Young-diagram inequalities for an SU(3) strip with four sites, two pentagons and two hexagons per cell

For each n ∈ ℤ, the sites aₙ, bₙ, cₙ and dₙ have three states (colours), P swaps two sites, and

H = Σₙ [3 [P(aₙ, bₙ) + P(aₙ, cₙ) + P(cₙ, bₙ₊₁) + P(cₙ, dₙ) + P(dₙ, cₙ₊₁)] + 2 P(bₙ, aₙ₊₁)].

Bound the ground-state energy per cell, e, in exact rationals.

Bounds and percentage ranges are rounded outwards (lower ends down, upper ends up), but values after ≈ are rounded to the nearest. The gap and percentages come from the printed bounds.

Averaged over n, let x = ⟨P(aₙ, bₙ)⟩, y = ⟨P(aₙ, cₙ) + P(cₙ, bₙ₊₁)⟩/2, z = ⟨P(bₙ, aₙ₊₁)⟩ and u = ⟨P(cₙ, dₙ) + P(dₙ, cₙ₊₁)⟩/2, so that e = 3x + 6y + 2z + 6u. A block here is two groups of sites, with one coupling inside each and one between them. The sum P(A) of all swaps in a group equals Σ(column − row) over the boxes of its Young diagram, which has at most three rows and is written by row lengths. The swaps across are P(A; B) = P(A ∪ B) − P(A) − P(B), and α⊗β → γ gives the diagrams of A, B and A ∪ B. A block's lowest level, averaged over its images under the lattice's symmetries, is a linear inequality on the means, and a linear program combines these.

Single bonds give x ≥ −1, y ≥ −1, z ≥ −1 and u ≥ −1, so e ≥ −3 − 6 − 2 − 6 = −17. Such blocks of three gain nothing in x, y, z and u alone.

Blocks of four sites:
- P(b₁, b₂, c₂; a₂) is least for [21]⊗[1] → [211], at −2 − 0 = −2, so x + y + z ≥ −2 (the last optimum had −3).
- P(d₁, a₂, d₂; c₂) is least for [21]⊗[1] → [211], at −2 − 0 = −2, so y + 2u ≥ −2 (was −3).
- P(a₁, d₁, b₂; c₁) is least for [21]⊗[1] → [211], at −2 − 0 = −2, so 2y + u ≥ −2 (was −3).
Then e = x + 2(x + y + z) + (8/3)(y + 2u) + (2/3)(2y + u) ≥ −1 − 4 − 16/3 − 4/3 = −35/3 ≈ −11.6667. An optimal point is x = −1, y = −2/3, z = −1/3, u = −2/3.

Blocks of five sites:
- P(d₁, a₂, d₂, b₃; c₂) is least for [22]⊗[1] → [221], at −2 − 0 = −2, tied with [31]⊗[1] → [311], so y + u ≥ −1 (was −4/3).
Then e = x + 2(x + y + z) + 2(y + u) + 2(y + 2u) ≥ −1 − 4 − 2 − 4 = −11. An optimal point is x = −1, y = 0, z = −1, u = −1. Such blocks of six gain nothing in x, y, z and u alone.

Bring in the uncoupled p = ⟨P(aₙ, aₙ₊₁) + P(bₙ, bₙ₊₁)⟩/2, which must cancel in the end:
- 2P(a₁, a₂; b₁) − P(a₁, a₂) is least for [11]⊗[1] → [111], at 2(−3 + 1) − (−1) = −3, tied with [2]⊗[1] → [21], so 2x + 2z − p ≥ −3.
- P(a₁, b₂; b₁, a₂) is least for [11]⊗[2] → [211], at −2 + 1 − 1 = −2, tied with [2]⊗[11] → [211] and [2]⊗[2] → [22], so x + p ≥ −1.
Then e = (2x + 2z − p) + (x + p) + 6(y + u) ≥ −3 − 1 − 6 = −10. An optimal point is x = −1, y = −1/2, z = −1/2, u = −1/2, p = 0.

All two-group blocks of up to six among seven consecutive sites (ordered a₁, b₁, c₁, d₁, a₂, …), with 16 unknowns, stay at −10. The uncoupled p was picked with hindsight, by trying subsets of the means in this program's certificate.

From above, take products of antisymmetrized blocks. A swap is −1 inside one, and between blocks its mean is the chance of equal colours. Periods of 1, 2 and 3 cells were searched.
- Single sites, repeated every cell: give colour 1 to a₁, d₁, colour 2 to b₁ and colour 3 to c₁. Then x = 0, y = 0, z = 0 and u = 0, so e ≤ 0.
- Pairs, repeated every three cells: antisymmetrize a₁b₁ in colours {1, 2}, c₁d₁ in colours {1, 3}, a₂b₂ in colours {2, 3}, c₂d₂ in colours {1, 2}, a₃b₃ in colours {1, 3} and c₃d₃ in colours {2, 3}. Then x = −1, y = 1/4, z = 1/4 and u = (−3×1 + 3×1/4)/6 = −3/8, so e ≤ −13/4 = −3.25.
- Up to three sites, repeated every three cells: antisymmetrize a₁b₁c₁ in a singlet, d₁a₂c₂ in a singlet, b₂a₃b₃ in a singlet and d₂c₃d₃ in a singlet. Then x = (−2×1 + 1/3)/3 = −5/9, y = (−2×1 + 4×1/3)/6 = −1/9, z = (2×1/3 − 1)/3 = −1/9 and u = (3×1/3 − 3×1)/6 = −1/3, so e ≤ −41/9 ≈ −4.5556.

Numerically, weighted clusters of 9 sites certify e ≥ −8.906 (0.4 s for the best cluster tried), and a matrix-product state of bond dimension 32 certifies e ≤ −7.843 (11 s). The gap between the rational bounds −10 and −41/9 is 5.44, about 40% of the best upper bound's depth below the infinite-temperature energy of 17/3. By the numerical bounds, the rational lower bound's own error is 20 to 40% of that gap.

The matrix-product state has x = −0.690, y = −0.301, z = −0.364, u = −0.540 and p = 0.144 (uncertified). Its excess over −10, which includes its own error, is the sum of each inequality's slack times its multiplier:

inequality | slack | multiplier | product
2x + 2z − p ≥ −3 | 0.748 | 1 | 0.748
x + p ≥ −1 | 0.454 | 1 | 0.454
y + u ≥ −1 | 0.159 | 6 | 0.954

These products, from the rounded means, add up to 2.156.